A donor with three different masses

The masses along x, y and z are 1, 5/3 and 10. In effective atomic units H = ½p_x² + 0.3p_y² + 0.05p_z² − 1/r. Enclose E, the lowest level with even parity under x → −x, odd parity under y → −y and even parity under z → −z, in the 3D continuum.

Bounds are rounded outwards (lower ones down, upper ones up), and each ε up to which W ≥ 0 is proved is rounded down. Gaps and percentages come from the printed numbers.

Lowering every inverse mass to 0.1 leaves a Coulomb level with n = 2, so E ≥ −1/(2·0.1·2²) ≥ −1.2500. The kinetic energy contains 0.05(p_x² + p_y² + p_z²) and 0.25(p_x² + p_y²). Each can take part of the charge, as a Coulomb problem in 3 and 2 dimensions with n ≥ 2 and 3/2. Shares in the ratio 0.4 : 1.125 give E ≥ −1/3.05 ≥ −0.3279. From above, the trial function r e^(−λr) with nℓ, abs(m) = 2p, 1 has ⟨H⟩ = 0.29λ² − 0.5λ, and λ = 0.86 gives E ≤ −0.2155.

To prove E ≥ ε, show that H − ε has no negative eigenvalue. For a share t of the kinetic energy, write H − ε = [t(p² + λ²)/2 − 1/r] + W. The bracket is diagonal in the Sturmians, which are Coulomb functions with the common exponent λ and ⟨1/r⟩ = 1. Its entries are tλn − 1, with n = radial nodes + ℓ + 1, so only the first few are negative. W is a sum of squares ‖Xψ‖². Projecting each Xψ on a few Sturmians can only lower it, and leaves a finite matrix (Bazley–Fox).

Take t = 0.1, λ = 2.5 and ε = −0.3126, so that W = 0.45p_x² + 0.25p_y² + 0.0001. Drop the last term, which is positive. Let c₁ to c₈ be ψ's coefficients on (nℓ, abs(m)) = (2p, 1), (3p, 1), (4p, 1), (4f, 3), (4f, 1), (5p, 1), (5f, 3), (5f, 1). The bracket is nonnegative on all others, and on these it gives
  −0.5c₁² − 0.25c₂² + 0.25c₆² + 0.25c₇² + 0.25c₈².
Projected on n ≤ 4, the term in p_x² adds
  0.4286(c₁ + (3/8)c₂ − (√10/10)c₃ − (3/2)c₄ + (√15/10)c₅ − (3√5/40)c₆ − (3√2/8)c₇ + (√30/40)c₈)²
  + 0.4219(c₂ − (√5/5)c₆ − √2 c₇ + (√30/15)c₈)².
The term in p_y² adds
  0.7341(c₁ + (33/74)c₂ − (8√10/185)c₃ + (18/37)c₄ + 0.3768c₅ − (6√5/185)c₆ + (9√2/74)c₇ + (9√30/370)c₈)²
  + 0.8361(c₂ + (7√10/55)c₃ − (1/33)c₄ − (√15/165)c₅ − (4√5/55)c₆ + (3√2/11)c₇ + (3√30/55)c₈)²
  + 0.7159(c₃ − (√10/42)c₄ − (√6/42)c₅ + (√2/2)c₆ − (2√5/21)c₇ − (2√3/21)c₈)²
  + 0.3571(c₄ + (√2/4)c₇)²
  + 0.3571(c₅ + (√2/4)c₈)²
  + 0.3125(c₆)²
  + 0.3125(c₇)²
  + 0.3125(c₈)².
The sum has the diagonal 0.663, 1.21, 0.908, 1.50, 0.529, 1.04, 1.75, 0.779. Eliminating c₈ down to c₁ gives the pivots 0.779, 1.73, 0.980, 0.483, 1.32, 0.652, 0.597, 0.015. With no negative pivots, E ≥ −0.3126.

Now every square is projected on n ≤ N + 1 and ℓ ≤ max ℓ + 1. The upper bound is Rayleigh–Ritz's on n ≤ N, with its own λ, and both are checked in interval arithmetic.
N | max ℓ | functions | λ | t | lower | upper | gap/binding | seconds, given λ
2 | 1 | 1 | 2.6 | 0.099 | −0.35 | −0.215 | 0.56 | 0.07
3 | 2 | 2 | 1.8 | 0.099 | −0.293 | −0.215 | 0.32 | 0.07
4 | 3 | 5 | 2 | 0.099 | −0.261 | −0.2371 | 0.098 | 0.07
6 | 5 | 14 | 2 | 0.099 | −0.2454 | −0.2419 | 0.014 | 0.08
8 | 7 | 30 | 2 | 0.099 | −0.24355 | −0.24287 | 0.0028 | 0.09
11 | 10 | 70 | 2 | 0.099 | −0.243294 | −0.243183 | 4.6e-4 | 0.1
15 | 11 | 154 | 2.5 | 0.077 | −0.2432491 | −0.2432342 | 6.1e-5 | 0.2
21 | 13 | 336 | 2.5 | 0.077 | −0.2432435 | −0.2432412 | 9.5e-6 | 0.4
29 | 16 | 672 | 3 | 0.054 | −0.24324269 | −0.24324229 | 1.6e-6 | 2
The binding energy obeys 0.24324229 ≤ −E ≤ 0.24324269, and relative gaps use its lower end. The earlier lower bounds fall short of the best upper one by 414% (heaviest mass), 35% (split charge) and 29% (the worked projection).

At N = 15 and ε = −0.2432491, W = 0.4615p_x² + 0.2615p_y² + 0.0115p_z² + 0.0026241. Without the term in p_x², the bound is −0.39; without p_y², the bound is −0.77; without p_z², the bound is −0.2500.

Keeping only the lowest angular momenta, at N = 15 and the same λ, with t searched afresh:
max ℓ | its weight in ψ at N = 29 (uncertified) | lower | upper
1 | 0.8681 | −0.292 | −0.215
3 | 0.1143 | −0.2503 | −0.2377
5 | 0.0151 | −0.24421 | −0.2421
7 | 0.0021 | −0.24340 | −0.24304
9 | 3.0e-4 | −0.243269 | −0.243205

At N = 15 and λ = 2.5, a small t leaves more Sturmians with tλn < 1, and a large t makes W ≥ 0 fail sooner:
t | 1/(tλ) | W ≥ 0 is proved up to ε = | lower
0.008 | 50.0 | −0.0250 | none found
0.02 | 20.0 | −0.0625 | none found
0.04 | 10.0 | −0.1250 | −0.243255
0.077 | 5.19 | −0.2407 | −0.2432491
0.088 | 4.55 | −0.2750 | −0.2751

The best Ritz function's moments (uncertified), with the first trial's in brackets, are ⟨1/r⟩ ≈ 0.486 (0.430), ⟨x²⟩ ≈ 2.50 (2.03), ⟨y²⟩ ≈ 5.25 (6.08), ⟨z²⟩ ≈ 0.529 (2.03), ⟨p_x²⟩ ≈ 0.123 (0.148), ⟨p_y²⟩ ≈ 0.517 (0.444) and ⟨p_z²⟩ ≈ 0.529 (0.148).

Other levels, bounded the same way:
sector | level | lower | upper | level − E ≥ | ≤
even in x, even in y, even in z | 1 | −1.12129 | −1.12107 | −0.87805 | −0.87782
even in x, even in y, odd in z | 1 | −0.45667 | −0.45663 | −0.21343 | −0.21338
even in x, odd in y, odd in z | 1 | −0.15564 | −0.15562 | 0.08760 | 0.08763

Varying the mass along z:
mass along z | binding at least | at most
3 | 0.20707 | 0.20708
7 | 0.23341 | 0.23342
10 | 0.24324 | 0.24325
14 | 0.25179 | 0.25181